Heat-bath dynamics of sequences of 4 letters with forbidden neighbours

Each site of an infinite chain holds one of a, b, c, d. There may be no string cc, cd, db or dd. All allowed configurations have equal weight. At rate 1 each site is redrawn given all the others. Bound the generator's gap Δ in equilibrium.

All bounds are rounded outwards (lower ones down, upper ones up). The percentage width comes from the printed bounds, as does the percentage after “at least”, which is rounded down.

Minus the generator is H = Σhᵢ, with projectors hᵢ = 1 − (conditional average over site i). In each context, with a dot for that site, the odds of a:b:c:d are
1:1:1:1 in a·a b·a
1:1:1:0 in a·b b·b
1:1:0:1 in a·c b·c
1:1:0:0 in a·d b·d c·a c·b c·c c·d
1:0:1:0 in d·a d·b
Elsewhere its value is forced.
The moves connect all fillings of 2 or more sites, so only constants are invariant.

Path coupling gives Δ ≥ κ if a one-site difference between two copies always heals faster, by κ, than it spreads. The same update rule extends to forbidden configurations, so the copies may pass through those. The difference heals at rate 1, and spreads at the total variation by which it shifts a neighbour's law. When the site beyond is a, b, c, d, that is:
difference | left | right | worst total
a/b | 1/4, 1/4, 0, 0 | 0, 0, 0, 0 | 1/4
a/c | 1/4, 1/4, 0, 1/2 | 1/2, 1/3, 1/3, 0 | 1
a/d | 1/2, 1/2, 0, 1/2 | 1/2, 1/3, 2/3, 1/2 | 7/6
b/c | 1/3, 1/3, 0, 1/2 | 1/2, 1/3, 1/3, 0 | 1
b/d | 1/3, 1/3, 0, 1/2 | 1/2, 1/3, 2/3, 1/2 | 7/6
c/d | 1/3, 1/3, 0, 0 | 1/2, 1/2, 1/2, 1/2 | 5/6
So κ = 1 − 7/6 = −1/6, which fails.

H² is H plus anticommutators, and only nearby ones can be negative. They obey {hᵢ,hⱼ} ≥ −c(hᵢ + hⱼ), with c the largest canonical correlation below 1 between the two sites, given the rest. The leading cases, one for each nonzero value:
context | joint weights | c²
a··a | [[1,1,1,1], [1,1,1,1], [1,1,0,0], [1,0,1,0]] | (8x − 1)(6x − 1) = 0, x = 1/6
a··c | [[1,1,0,1], [1,1,0,1], [1,1,0,0], [1,0,0,0]] | 72x² − 19x + 1 = 0, x = (19 + √73)/144
a··d | [[1,1,0,0], [1,1,0,0], [1,1,0,0], [1,0,0,0]] | 1/8
d··a | [[1,1,1,1], [0,0,0,0], [1,1,0,0], [0,0,0,0]] | 1/4
So c ≤ 1/2: H² ≥ (1 − 2c)H just fails.

The transfer matrix on a, b, c, d is [[1,1,1,1], [1,1,1,1], [1,1,0,0], [1,0,1,0]]. From x(x³ − 2x² − 3x − 2) = 0 its top eigenvalue is 3.153, with left vector (1, 0.8172, 0.7592, 0.5764) and right (1, 1, 0.6344, 0.5184). Unrounded, these give P(aa) = 0.122, P(ab) = 0.122, P(ac) = 0.077, P(ad) = 0.063, P(ba) = 0.100, P(bb) = 0.100, P(bc) = 0.063, P(bd) = 0.052, P(ca) = 0.093, P(cb) = 0.093, P(da) = 0.070, P(dc) = 0.045.

Upper bounds. A test function Σₓe^(ikx)uₓ gives Δ ≤ f/S, its Dirichlet form over its variance, per site. Below, [w] is 1 where the string w occurs and 0 elsewhere. For u = [c] at k = π, f sums probability × rate × |change|² over one direction of each move that contributes: (d→c)a 0.0704 × 1/4 × 1; a(c→a)a 0.0387 × 1/4 × 1; a(c→a)b 0.0387 × 1/3 × 1; a(c→b)a 0.0387 × 1/4 × 1; a(c→b)b 0.0387 × 1/3 × 1; b(c→a)a 0.0316 × 1/4 × 1; b(c→a)b 0.0316 × 1/3 × 1; b(c→b)a 0.0316 × 1/4 × 1; b(c→b)b 0.0316 × 1/3 × 1; d(c→a) 0.0446 × 1/2 × 1. S is the Fourier sum of the covariances at all distances, and both come from unrounded values. The best few distinct bounds from each length of string, with k the best multiple of π/2 or π/3 for each u:
u | mean | covariance at distance 0, 1, … | k | S | f | Δ ≤
[c] | 0.185 | 0.151, −0.0344, 0.00293 | π | 0.222 | 0.122 | 0.550
[a] − [c] | 0.200 | 0.531, −0.0879, 0.0199 | π | 0.747 | 0.465 | 0.623
[a] − [d] | 0.270 | 0.427, −0.0844, 0.00882 | π | 0.606 | 0.364 | 0.601
[c] − [d] | 0.0704 | 0.295, −0.0496, −0.000722 | π | 0.3835 | 0.2398 | 0.626
[ad] | 0.0633 | 0.0593, −0.00401, 0.00236 | π | 0.0715 | 0.0713 | 0.998
[da] | 0.0704 | 0.0654, −0.00495, 0.00213 | π | 0.0805 | 0.0751 | 0.933
Optimizing u on 2, 3, 4, 5 sites (8, 26, 82, 258 parameters, 0.3 s) gives Δ ≤ 0.456, 0.4431, 0.4427, 0.4427 at k = 3π/4.

Lower bounds. Let εₘ be the least nonzero level of m consecutive terms with the worst fixed boundary. Terms more than 1 apart commute, so their products are ≥ 0, and ‖h‖ ≤ 1. Squaring the block and adding its translates, as Knabe did, then gives Δ ≥ (mεₘ − 1)/(m − 1). Gosset and Mozgunov's weights j(m + 1 − j) on the terms give (35/32)(ε₅ − 1/7) at m = 5. A semidefinite program also finds a γ for which H² − γH splits into positive m-term pieces and positive distant products, so Δ ≥ γ.
m | largest matrix | εₘ ≥ | that boundary | Knabe | Gosset–Mozgunov | unknowns in the program | γ | seconds
2 | 12 | 1/2 | d…a | none | none | 32 | 0.251 | 0.09
3 | 38 | 0.4622 | d…c | 0.1933 | 0.225 | 441 | 0.428 | 0.2
4 | 120 | 0.4679 | a…c | 0.290 | 0.318 | 4790 | 0.4408 | 19
5 | 378 | 0.4624 | a…c | 0.328 | 0.3495 | – | not run | 0.4

So 0.4408 ≤ Δ ≤ 0.4427, a width of 0.43% of the upper bound. The level ε₅ exceeds Δ by at least 4.4%.